Effective mass along ∇x from the ground state's density, in an orthorhombic lattice with space group Pnna

In the infinite continuum, H = −∇² + (∇²√ρ)/√ρ has ground state √ρ, where

ρ = 1 + 0.2 C₁ + 0.3 C₂ + 0.8 C₃
C₁ = sin x sin z
C₂ = cos y cos z
C₃ = cos x sin y sin z

The coordinates are the phases of the reciprocal basis vectors, in which ∇² = ∂x² + 1.5∂y² + 2∂z². For small k along ∇x the lowest band is φ|k|². Bound φ = m/m*, which is also a mean-field condensate's superfluid fraction at this density.

Bounds are rounded outwards (lower ones down, upper ones up). Percentages come from the printed numbers.

For periodic u, the state √ρ exp(iκ(x + u)) has energy κ²J, where J = ⟨ρ|∇(x + u)|²⟩ is a mean over the cell. The best u is exact to order κ², so φ = min J. Subdividing the cell proves 0.17 ≤ ρ ≤ 1.83, so φ ≥ 0.17. By Cauchy–Schwarz, any conserved current also gives a lower bound. A uniform one gives φ ≥ 1/⟨1/ρ⟩ ≥ 0.85, and straight streamlines (Leggett) the mean of each line's harmonic mean, φ ≥ 0.89. At fixed x, ρ averages to 1, so no u(x) improves on φ ≤ 1.

Any u has a residual r = ∇·ρ∇(x + u), and correcting it would lower J by exactly ⟨r (−∇·ρ∇)⁻¹ r⟩. Replacing ρ there by its extremes puts the minimum between J − R/0.17 and J − R/1.83, where R = ⟨r (−∇²)⁻¹ r⟩. These twelve waves are needed, with −∇²f = tf:

wave | t | mean square
f₁ = cos x sin z | 3 | 1/4
f₂ = sin x sin y sin z | 4.5 | 1/8
f₃ = sin y | 1.5 | 1/2
f₄ = sin 2x | 4 | 1/2
f₅ = cos 2x sin y | 5.5 | 1/4
f₆ = sin y cos 2z | 9.5 | 1/4
f₇ = sin 2x cos 2y | 10 | 1/4
f₈ = cos x cos y sin 2z | 10.5 | 1/8
f₉ = sin 2x cos 2z | 12 | 1/4
f₁₀ = cos 2x sin y cos 2z | 13.5 | 1/8
f₁₁ = sin x sin 2y sin 2z | 15 | 1/8
f₁₂ = sin 2x cos 2y cos 2z | 18 | 1/8

∇x·∇C₁ = f₁, ∇x·∇C₂ = 0 and ∇x·∇C₃ = −f₂. So u = 0 has r = 0.2 f₁ − 0.8 f₂ and R = 0.2²×(1/4)/3 + 0.8²×(1/8)/4.5 ≈ 0.02111, giving 0.875 ≤ φ ≤ 0.989, which gains nothing from below. Next vary u in f₁ and f₂.

−∇·(C₁∇f₁) = (1/2) f₄ − (3/2) f₉
−∇·(C₂∇f₁) = (5/2) f₈
−∇·(C₃∇f₁) = (1/2) f₅ − f₆ − (3/2) f₁₀
−∇·(C₁∇f₂) = (3/8) f₃ − (7/8) f₅ − (11/8) f₆ + (15/8) f₁₀
−∇·(C₂∇f₂) = 2 f₁₁
−∇·(C₃∇f₂) = (1/4) f₄ − (5/8) f₇ − (3/4) f₉ + (9/8) f₁₂

With coefficients c₁ and c₂, J = 1 − 0.1 c₁ + 0.2 c₂ + 0.75 c₁² + 0.5625 c₂². Near its minimum, u = 0.07 f₁ − 0.18 f₂ has J ≈ 0.97890 and
r = −0.01 f₁ + 0.01 f₂ + 0.0135 f₃ + 0.029 f₄ − 0.0595 f₅ + 0.0065 f₆ − 0.09 f₇ − 0.0525 f₈ − 0.087 f₉ + 0.1515 f₁₀ + 0.108 f₁₁ + 0.162 f₁₂.
Then R ≈ 0.00122 (its largest parts being 17% from f₁₀, 17% from f₇ and 15% from f₁₂), so 0.9717 ≤ φ ≤ 0.9783. The best u has the symmetry of ∇x·∇ρ, and all such waves up to a cutoff give:

symmetrized waves in u | J ≤ | φ ≥ | φ ≤ | width/(1 − φ) | time
4 with t ≤ 4.5 | 0.9788 | 0.9726 | 0.9782 | 25% | 1 ms
9 with t ≤ 9.5 | 0.9786 | 0.9733 | 0.9781 | 21% | 1 ms
20 with t ≤ 16.5 | 0.9779 | 0.9762 | 0.9777 | 6.7% | 2 ms
45 with t ≤ 27 | 0.97752 | 0.97728 | 0.97750 | 0.98% | 1 ms
100 with t ≤ 47 | 0.977470 | 0.977441 | 0.977467 | 0.12% | 2 ms
225 with t ≤ 81 | 0.9774627 | 0.9774604 | 0.9774625 | 0.0093% | 7 ms
497 with t ≤ 138.5 | 0.97746205 | 0.97746193 | 0.97746204 | 0.00049% | 13 ms

So 1.02305763 ≤ m*/m ≤ 1.02305775. Second order in ρ − 1 gives 1 − 0.02111, which is provably too high, by about 6.3% of 1 − φ. Along ∇y, φ lies in [0.9608, 0.9609], so that direction is heavier. Along ∇z, φ lies in [0.9404, 0.9405], so that direction is heavier.

Changing the modulation gives:

ρ | second order | certified φ
1 + 0.1 C₁ + 0.15 C₂ + 0.4 C₃ | 0.9947 | [0.9946, 0.9947]
1 + 0.3 C₂ + 0.8 C₃ | 0.9822 | [0.9811, 0.9812]
1 + 0.2 C₁ + 0.8 C₃ | 0.9789 | [0.9776, 0.9777]
1 + 0.2 C₁ + 0.3 C₂ | 0.9967 | [0.9966, 0.9967]